Rydberg blockade on a 14-site patch of the triangular lattice, at detuning Δ = 3

14 atoms sit on a triangular grid of spacing 1 (dots are empty):
   .   1   .   .   .   .
 2   3   4   5   6   7
   8   9  10  11  12  13
 .   .   .   .  14   .
A radius of 1.3 blockades 25 pairs. No such pair may be doubly excited. In units of half the Rabi frequency, H = −Σ σˣᵢ − Δk on the allowed configurations, where k counts excited atoms and Δ = 3. Bound the lowest energy E₀.

Bounds, including those on Hψ/ψ, ⟨k⟩ and the cliques' levels, are rounded outwards (lower ones down, upper ones up). Widths come from the printed bounds.

Keeping the blockade only inside the cliques {1}, {2,3,8}, {4,9,10}, {5,6,11}, {7,12,13}, {14} enlarges the space, which can only lower the energy. Each clique is then a superatom whose drive grows as √size, with lowest level −(3 + √(9 + 4×3))/2 > −3.792 and −(3 + √(9 + 4×1))/2 > −3.303, so E₀ ≥ −4×3.792 − 2×3.303 = −21.774.

Off-diagonal elements are ≤ 0, so E₀ ≥ min Hψ/ψ for any ψ > 0 (Barta). The N(k) configurations with k excitations leave at most F(k) atoms free to be excited. Take ψ = 1.56ᵏ. Then Hψ/ψ (last column) is lowest for an excited set that leaves the most free:
k | N | such a set | its free atoms | F | −k/1.56 − 3k − 1.56F ≥
0 | 1 | {} | {1…14} | 14 | −21.84
1 | 14 | {1} | {2,5…14} | 11 | −20.81
2 | 66 | {1,2} | {5,6,7,9…14} | 9 | −21.33
3 | 126 | {1,2,9} | {5,6,7,11,12,13,14} | 7 | −21.85
4 | 102 | {1,2,5,9} | {7,12,13,14} | 4 | −20.81
5 | 36 | {1,2,5,9,14} | {7,13} | 2 | −21.33
6 | 5 | {1,2,5,7,9,14} | {} | 0 | −21.85
So this ψ gives E₀ ≥ −21.85. From above, ψ = 3.7ᵏ weights the rows by N×13.69ᵏ, mostly k = 4 (6.6%), k = 5 (32.0%) and k = 6 (60.8%). The unrounded weights give ⟨k⟩ ≥ 5.529, so E₀ ≤ −(3 + 2/3.7)⟨k⟩ ≤ −19.57.

Now let ψ be any function of k. Barta gives E₀ ≥ −21.44 if every ratio r(k) = ψ(k+1)/ψ(k) has F(k)r(k) ≤ 21.44 − 3k − k/r(k−1). Rounding each down:
  r(0) = 21.44/14 → 1.531
  r(1) = (21.44 − 3 − 1/1.531)/11 → 1.616
  r(2) = (21.44 − 6 − 2/1.616)/9 → 1.578
  r(3) = (21.44 − 9 − 3/1.578)/7 → 1.505
  r(4) = (21.44 − 12 − 4/1.505)/4 → 1.695
  r(5) = (21.44 − 15 − 5/1.695)/2 → 1.745
and finally 21.44 − 18 − 6/1.745 ≈ 0.0016 ≥ 0. This is a tridiagonal eigenproblem with squared off-diagonals (k+1)F(k) = 14, 22, 27, 28, 20, 12. Rayleigh's upper bound replaces F(k) by its mean (k+1)N(k+1)/N(k), giving 14, 2²×66/14 ≈ 18.9, 3²×126/66 ≈ 17.2, 4²×102/126 ≈ 13.0, 5²×36/102 ≈ 8.82, 6²×5/36 ≈ 5.00.

Or each excited atom brings its own factor:
atoms | neighbours | factor | true occupation ≈
1, 14 | 1: {3,4} | 2.84 | 0.91
2, 13 | 2: {3,8} | 1.78 | 0.82
7, 8 | 7: {6,12,13} | 1.78 | 0.08
5, 10 | 5: {4,6,10,11} | 1.78 | 0.29
6, 9 | 6: {5,7,11,12} | 1.78 | 0.58
3, 12 | 3: {1,2,4,8,9} | 0.26 | 0.0003
4, 11 | 4: {1,3,5,9,10} | 0.26 | 0.001
Of the 350 configurations, none is worse than the first of these three:
  none excited, all free: −2×2.84 − 8×1.78 − 4×0.26 ≥ −20.960
  {1,2,9} excited, {5,6,7,11,12,13,14} free: −9 − 1/2.84 − 2/1.78 − 4×1.78 − 2×0.26 − 2.84 ≥ −20.956
  {1,2} excited, {5,6,7,9…14} free: −6 − 1/2.84 − 1/1.78 − 6×1.78 − 2×0.26 − 2.84 ≥ −20.954
So E₀ ≥ −20.960, against −21.85 with one factor.

Barta's and Rayleigh's bounds, each optimized separately, with parameters counted after symmetry and widths relative to the 2.2996 that driving provably gains below −18:
  ψ(k), from the two tridiagonal eigenvalues (6 parameters): [−21.4388, −19.5843], 81%
  a factor per excited atom (7 parameters): [−20.9503, −20.2240], 32%
  × a function of k (12 parameters): [−20.8479, −20.2251], 27%
  × a factor per free atom (17 parameters, 0.1 s): [−20.4041, −20.2875], 5.1%
  × pair factors at distance 2 in the blockade graph (28 parameters): [−20.3888, −20.2881], 4.4%
  eigenvector (all 350 configurations): [−20.2997, −20.2996]

Eigenvectors also give E₀ ≥ −18.9663 at Δ = 2.75 and −21.6528 at 3.25. By concavity in Δ, the ground state's ⟨k⟩ lies between 4(20.2996 − 18.9663) = 5.3332 and 4(21.6528 − 20.2996) = 5.4128. So a measurement finds one of the 5 maximum independent sets with probability ≥ ⟨k⟩ − 5 ≥ 0.3332 (numerically 0.52).